A lower bound worked in full for H₂CCHCO with C2–C3 at 2 Å, (3e, 3o)

The model geometry is planar Cs, with these bond lengths in Å: C1–O 1.16; C1–C2 1.34; C2–C3 1.41; C2–H1 1.10; C3–H2 1.08; C3–H3 1.09. Angles: O–C1–C2 180°, C1–C2–C3 127°, H1–C2–C3 120°, H2–C3–C2 120°, H3–C3–C2 122°. Dihedral: C1–C2–C3–H2 180°. From there C2–C3 is set to 2 Å, the pieces moving rigidly. H is the Coulomb Hamiltonian of 3 electrons in the 3 natural orbitals of a ²A″ CASSCF/cc-pVDZ solution, with 13 inner orbitals (11 a′, 2 a″) kept full.

Orbitals (Cs labels; main atomic weights):
1 (a′): σ(C2–C3); C2 2p 39%, C3 2p 35%
2 (a″): C3 2pπ
3 (a′): σ*(C2–C3); C3 2p 37%, C2 2p 29%, C3 2s 15%

With E_pq = Σ_σ a†_pσ a_qσ, and leaving out the constant energy of the nuclei and inner orbitals, H = Σ h_pq E_pq + ½ Σ (pq|rs)(E_pq E_rs − δ_qr E_ps). The integrals below, rounded to whole millihartrees (mEh), define this finite model, whose lower bounds say nothing about the continuum. Those not related to them by permutation symmetry are zero.
h₁₁ = −1439, h₂₂ = −1151, h₃₃ = −1075, h₁₃ = 101
(11|11) = 532, (22|22) = 547, (33|33) = 563, (11|22) = 391, (11|33) = 531, (22|33) = 428
(12|12) = 23, (13|13) = 162, (23|23) = 29
(11|13) = 5, (12|23) = −24, (13|22) = −124, (13|33) = −12

Enclose its lowest doublet energy E by a trial state and a certificate short enough to check.

Energy bounds are rounded outwards (lower ones down, upper ones up), and floors on eigenvalues and the certificate's constant are rounded down. Gaps come from the printed energies.

The determinant Φ with occupations |210⟩ has E₀ = 2h₁₁ + h₂₂ + (11|11) + 2(11|22) − (12|12) = −2738. These orthogonal functions have its spin:
E₃₁²Φ/2, with coupling to Φ (13|13) = 162, lies −2h₁₁ + 2h₃₃ − (11|11) + (33|33) − 2(11|22) + 2(22|33) + (12|12) − (23|23) = 827 above it
E₃₂E₂₁Φ, with squared norm 2 and coupling to Φ h₁₃ + (11|13) + (12|23) + (13|22) = −42
On Φ and these, H − E₀ has the lower triangle [0; 162, 827; −42, 13, 719]. The coefficients 1, −0.19, 0.06 give E ≤ −2738 − 34.4533/1.0433 ≤ −2771.02. Full CI, which is numerically exact, gives E ≤ −2772.283, so the correlation energy E₀ − E is 34.283 mEh.

On 3 electrons, H is a sum over pairs of K = (h + h′)/2 + v, where h and h′ act on the pair's two electrons and v is their repulsion. A doublet has on average 1.5 singlet and 1.5 triplet pairs. Each costs at least K's lowest eigenvalue for its spin (the D condition). The normalized pair 11 has 2×(−1439)/2 + 532 = −907.0, and 12 has (−1439 − 1151)/2 + 391 ± 23. Here are K's blocks, as rounded lower triangles, each with a floor on its eigenvalues that was proved by exact elimination.
Singlet 11, 13, 22, 33: [−907.0; 78.5, −564.0; 23.0, −33.9, −604.0; 162.0, 54.4, 29.0, −512.0] ≥ −973.6
Singlet 12, 23: [−881.0; −97.5, −656.0] ≥ −917.4
Triplet 12, 23: [−927.0; 49.5, −714.0] ≥ −938.0
Triplet 13: −888.0
So E ≥ −1.5×973.6 − 1.5×938.0 = −2867.4, a gap of 277% of the correlation energy.

Holes give the Q condition. The full shell has the Fock elements F₁₁ = −1439 + 532 + 2×391 − 23 + 2×531 − 162 = 752, F₂₂ = −1151 + 547 + 2×391 − 23 + 2×428 − 29 = 982, F₃₃ = −1075 + 563 + 2×531 − 162 + 2×428 − 29 = 1215 and F₁₃ = −130, and the energy tr(h + F) = −716. Its 3 holes have −F for h and the same repulsion, and form 1.5 singlet and 1.5 triplet pairs.
Singlet 11, 13, 22, 33: [−220.0; 99.0, −290.5; 23.0, −33.9, −435.0; 162.0, 75.0, 29.0, −652.0] ≥ −712.2
Singlet 12, 23: [−453.0; −83.0, −641.5] ≥ −672.9
Triplet 12, 23: [−499.0; 35.0, −699.5] ≥ −705.5
Triplet 13: −614.5
So E ≥ −716 − 1.5×712.2 − 1.5×705.5 ≥ −2842.6, a gap of 205%.

Subtracting squares first does better. Let γ_pq = ⟨E_pq⟩ and Γ_pq,rs = Σ_στ ⟨a†_pσ a†_qτ a_sτ a_rσ⟩ = Γ_qp,sr = Γ_rs,pq in a real state, so that ⟨H⟩ = Σ h_pq γ_pq + ½ Σ (pr|qs) Γ_pq,rs. ‖B‖² is ⟨B†B⟩ summed over any spin components, P†_pq = a†_p↑a†_q↓ + a†_q↑a†_p↓ (one term if p = q), and σ_pq = a†_p σ a_q with Pauli's matrices.
s₁ = ‖P†₁₃ + 0.53P†₁₁ + 0.11P†₃₃‖² = 2.293 − 1.2809γ₁₁ − 1.0121γ₃₃ − 1.28γ₁₃ + 0.14045Γ₁₁,₁₁ + Γ₁₃,₁₃ + Γ₁₃,₃₁ + 0.00605Γ₃₃,₃₃ + 1.06Γ₁₁,₁₃ + 0.0583Γ₁₁,₃₃ + 0.22Γ₁₃,₃₃
s₂ = ‖σ₃₃ + 0.1σ₁₃ + 0.04σ₂₂ − 0.02σ₃₁‖² = 0.0012γ₁₁ + 0.0048γ₂₂ + 3.03γ₃₃ − 0.12γ₁₃ − 0.0208Γ₁₃,₁₃ − 0.0104Γ₁₃,₃₁ − 0.0048Γ₂₂,₂₂ − 0.08Γ₂₃,₂₃ − 0.16Γ₂₃,₃₂ − 3Γ₃₃,₃₃ + 0.012Γ₁₁,₃₃ − 0.0128Γ₁₂,₂₃ − 0.0064Γ₁₂,₃₂ − 0.48Γ₁₃,₃₃
s₃ = ‖σ₁₃ − 0.19σ₃₁ + 0.12σ₂₂ − 0.11σ₃₃‖² = 0.1083γ₁₁ + 0.0432γ₂₂ + 3.0363γ₃₃ + 0.1254γ₁₃ − 2.0722Γ₁₃,₁₃ − 1.0361Γ₁₃,₃₁ − 0.0432Γ₂₂,₂₂ + 0.0264Γ₂₃,₂₃ + 0.0528Γ₂₃,₃₂ − 0.0363Γ₃₃,₃₃ + 1.14Γ₁₁,₃₃ − 0.3888Γ₁₂,₂₃ − 0.1944Γ₁₂,₃₂ + 0.5346Γ₁₃,₃₃
s₄ = ‖P†₂₂ + 0.2P†₁₁‖² = 1.04 − 0.04γ₁₁ − γ₂₂ + 0.02Γ₁₁,₁₁ + 0.5Γ₂₂,₂₂ + 0.2Γ₁₁,₂₂

In ⟨H⟩ − 203.8s₁ − 4.2s₂ − 122.1s₃ − 79.4s₄, these coefficients change:
constant: −2.293×203.8 − 1.04×79.4 ≥ −549.89
γ₁₁: −1439 + 1.2809×203.8 − 0.0012×4.2 − 0.1083×122.1 + 0.04×79.4 ≈ −1188.01
γ₂₂: −1151 − 0.0048×4.2 − 0.0432×122.1 + 79.4 ≈ −1076.89
γ₃₃: −1075 + 1.0121×203.8 − 3.03×4.2 − 3.0363×122.1 ≈ −1252.19
γ₁₃: 202 + 1.28×203.8 + 0.12×4.2 − 0.1254×122.1 ≈ 448.06
Γ₁₁,₁₁: 266 − 0.14045×203.8 − 0.02×79.4 ≈ 235.79
Γ₁₃,₁₃: 531 − 203.8 + 0.0208×4.2 + 2.0722×122.1 ≈ 580.3
Γ₁₃,₃₁: 162 − 203.8 + 0.0104×4.2 + 1.0361×122.1 ≈ 84.75
Γ₂₂,₂₂: 273.5 + 0.0048×4.2 + 0.0432×122.1 − 0.5×79.4 ≈ 239.09
Γ₂₃,₂₃: 428 + 0.08×4.2 − 0.0264×122.1 ≈ 425.11
Γ₂₃,₃₂: 29 + 0.16×4.2 − 0.0528×122.1 ≈ 23.23
Γ₃₃,₃₃: 281.5 − 0.00605×203.8 + 3×4.2 + 0.0363×122.1 ≈ 297.3
Γ₁₁,₁₃: 10 − 1.06×203.8 ≈ −206.03
Γ₁₁,₂₂: 23 − 0.2×79.4 = 7.12
Γ₁₁,₃₃: 162 − 0.0583×203.8 − 0.012×4.2 − 1.14×122.1 ≈ 10.87
Γ₁₂,₂₃: −48 + 0.0128×4.2 + 0.3888×122.1 ≈ −0.47
Γ₁₂,₃₂: −248 + 0.0064×4.2 + 0.1944×122.1 ≈ −224.24
Γ₁₃,₃₃: −24 − 0.22×203.8 + 0.48×4.2 − 0.5346×122.1 ≈ −132.09
Sharing each, unrounded, among its equal moments gives new integrals, and a new K.
Singlet 11, 13, 22, 33: [−716.43; 12.73, −555.04; 7.12, −33.94, −598.71; 10.87, 65.01, 29.00, −657.59] ≥ −718.51
Singlet 12, 23: [−718.45; −0.34, −716.21] ≥ −718.51
Triplet 12, 23: [−764.45; −0.13, −762.66] ≥ −764.46
Triplet 13: at least −724.55
So E ≥ −549.89 − 1.5×718.51 − 1.5×764.46 ≥ −2774.35, a gap of 6.0%, and with the short trial state −2774.35 ≤ E ≤ −2771.02.

What each square buys, with the weights optimized afresh each time:
square | E ≥ with those up to it | E ≥ with all but it
s₁ | −2802.2 | −2859.9
s₂ | −2790.9 | −2774.5
s₃ | −2790.4 | −2790.9
s₄ | −2774.4 | −2790.4

A semidefinite program over all squares of aa, a†a† and a†a (DQG) certifies −2773.467 (a gap of 3.5%, in 0.01 s). Adding T1 and T2′, the sums of two squares of cubic operators whose three-electron terms cancel, gives −2772.284 (exact but for rounding).